A particle in a polyomino of 22 squares

· A B · · · · ·
· C D E · · · ·
· F G H I · · ·
J K L M N O · ·
P · · Q R S T U
· · · V · · · ·

A to V are unit squares. Bound the lowest eigenvalue λ of the continuum −∇² in the lettered region, with ψ = 0 on its walls. Is the five-point finite-difference eigenvalue a bound here?

Bounds are rounded outwards (lower ones down, upper ones up). Gaps and percentages come from the printed bounds.

Enlarging the region lowers λ, so the enclosing 8×6 box gives λ ≥ π²(1/64 + 1/36) ≥ 0.4283. Rounding it into a disc of the same area 22 also lowers it (Faber–Krahn), so λ ≥ 2.4048²π/22 ≥ 0.8258. Along a wall-to-wall chord of length ℓ, the kinetic energy is at least π²/ℓ² per unit probability. Summed over the axis-parallel chords through a point, 1/ℓ² is 1/36 + 1/25 = 61/900 in M; 1/25 + 1/25 = 2/25 in Q; 1/36 + 1/16 = 13/144 in K and L; 1/25 + 1/16 = 41/400 in H; 1/16 + 1/16 = 1/8 in F and G; 1/36 + 1/9 = 5/36 in N; and no less in A, B, C, D, E, I, J, O, P, R, S, T, U and V. So λ ≥ 61π²/900 ≥ 0.6689.

The inscribed 3×3 rectangle CDEFGHKLM gives λ ≤ 2π²/9 ≤ 2.194. A better trial state mixes the normalized ground states of four rectangles, each extended by zero: u₁ on CDEFGHKLM (3×3, level 2.194), u₂ on FGHIKLMN (4×2, level 3.085), u₃ on HIMNQR (2×3, level 3.565) and u₄ on MNOQRS (3×2, level 3.565). Where they overlap, (∫uᵢuⱼ, ∫∇uᵢ·∇uⱼ) is (0.722, 1.24) for u₁u₂; (0.113, −0.384) for u₁u₃; (0.0203, −0.161) for u₁u₄; (0.486, 0.834) for u₂u₃; (0.140, −0.385) for u₂u₄; (0.656, 1.44) for u₃u₄. These are rounded to the safe side, and ψ = 5u₁ + u₂ + 2u₃ + u₄ has ∫ψ² ≥ 45.531 and ∫|∇ψ|² ≤ 87.196, so λ ≤ 1.916.

Hersch's method gives each shared edge its own number p, and adds p∫ψ² over that edge to the energy on one side and −p∫ψ² on the other, which changes nothing in total. Each square then separates into intervals with these Robin coefficients at their ends (∞ at walls), and λ is at least the lowest square's level. The table gives each interval's two coefficients and its ground state, with rounded constants and coordinates measured within the square, and adds up the exact levels, each rounded down.

square | x ends: ground state | y ends: ground state | level ≥
A | (∞, −0.55): sin(1.11x) | (−0.92, ∞): sin(0.486(1−y)) | 1.234 + 0.236 = 1.470
B | (0.55, ∞): sin(1.86(1−x)) | (−1.59, ∞): sinh(1.41(1−y)) | 3.454 − 1.993 = 1.461
C | (∞, −0.6): sin(1.05x) | (−0.25, 0.92): sin(0.598(1−y) + 0.58) | 1.108 + 0.358 = 1.466
D | (0.6, 0.55): cos(1.02x − 0.53) | (−0.39, 1.59): sin(0.641(1−y) + 0.38) | 1.047 + 0.410 = 1.457
E | (−0.55, ∞): sin(1.11(1−x)) | (−0.92, ∞): sin(0.486(1−y)) | 1.234 + 0.236 = 1.470
F | (∞, −0.71): sin(0.906x) | (0.43, 0.25): cos(0.798y − 0.49) | 0.821 + 0.636 = 1.457
G | (0.71, 0.1): cos(0.829x − 0.71) | (0.43, 0.39): cos(0.876y − 0.46) | 0.686 + 0.766 = 1.452
H | (−0.1, 1): cos(0.781x + 0.13) | (0.12, 0.92): cos(0.917y − 0.13) | 0.609 + 0.841 = 1.450
I | (−1, ∞): (1−x) | (−0.46, ∞): sin(1.21(1−y)) | 1.455
J | (∞, −2.18): sinh(2.12x) | (2.91, ∞): sin(2.44(1−y)) | −4.486 + 5.969 = 1.483
K | (2.18, −0.72): sinh(0.272x + 0.13) | (∞, −0.43): sin(1.24y) | −0.074 + 1.527 = 1.453
L | (0.72, −0.46): sinh(0.256x + 0.37) | (∞, −0.43): sin(1.24y) | −0.066 + 1.527 = 1.461
M | (0.46, 0.32): cos(0.853x − 0.49) | (1.31, −0.12): sin(0.854y + 0.58) | 0.728 + 0.728 = 1.456
N | (−0.32, 1.51): sin(0.708(1−x) + 0.44) | (0.58, 0.46): cos(0.976y − 0.54) | 0.501 + 0.953 = 1.454
O | (−1.51, ∞): sinh(1.30(1−x)) | (0.37, ∞): sin(1.78(1−y)) | −1.696 + 3.154 = 1.458
P | (∞, ∞): sin(πx) | (∞, −2.91): sinh(2.89y) | 9.869 − 8.365 = 1.504
Q | (∞, 0.25): sin(1.72x) | (2.91, −1.31): sinh(1.22y + 0.45) | 2.942 − 1.488 = 1.454
R | (−0.25, 0.83): cos(0.558x + 0.42) | (∞, −0.58): sin(1.08y) | 0.311 + 1.159 = 1.470
S | (−0.83, 2.9): sinh(0.448(1−x) + 0.16) | (∞, −0.37): sin(1.29y) | −0.201 + 1.668 = 1.467
T | (−2.9, 2.91): sinh(2.90(1−x) + 3.2) | (∞, ∞): sin(πy) | −8.410 + 9.869 = 1.459
U | (−2.91, ∞): sinh(2.89(1−x)) | (∞, ∞): sin(πy) | −8.365 + 9.869 = 1.504
V | (∞, ∞): sin(πx) | (∞, −2.91): sinh(2.89y) | 9.869 − 8.365 = 1.504

Hence λ ≥ 1.450, set by H. Subdividing tightens this. Each row below uses the optimal p on its grid for the lower bound, and Rayleigh–Ritz with piecewise biquadratic functions for the upper one. Graded parts grow as 1:3:5:… from both ends.

parts per side | numbers p | functions | lower | upper | gap/upper | time
1 | 29 | 59 | 1.456 | 1.633 | 11% | 8 ms
2 equal | 146 | 293 | 1.534 | 1.618 | 5.2% | 20 ms
4 equal | 644 | 1289 | 1.575 | 1.612 | 2.3% | 60 ms
8 equal | 2696 | 5393 | 1.593 | 1.610 | 1.1% | 0.2 s
8 graded | 2696 | 5393 | 1.5993 | 1.6084 | 0.57% | 0.3 s
16 graded | 11024 | 22049 | 1.6055 | 1.6081 | 0.16% | 1.3 s

The certificate's 1.450 closes 80% of the gap between Faber–Krahn's 0.8258 and the upper bound 1.6081.

On a box, the five-point Laplacian always underestimates λ. On this region it gives, in floating point:

spacing | inner points | eigenvalue | verdict
1/2 | 59 | 1.6829 | too high
1/3 | 154 | 1.6568 | too high
1/4 | 293 | 1.6431 | too high
1/6 | 703 | 1.6295 | too high
1/8 | 1289 | 1.6231 | too high
1/12 | 2989 | 1.6171 | too high
1/16 | 5393 | 1.6143 | too high
1/24 | 12313 | 1.6117 | too high

So it is not a lower bound here.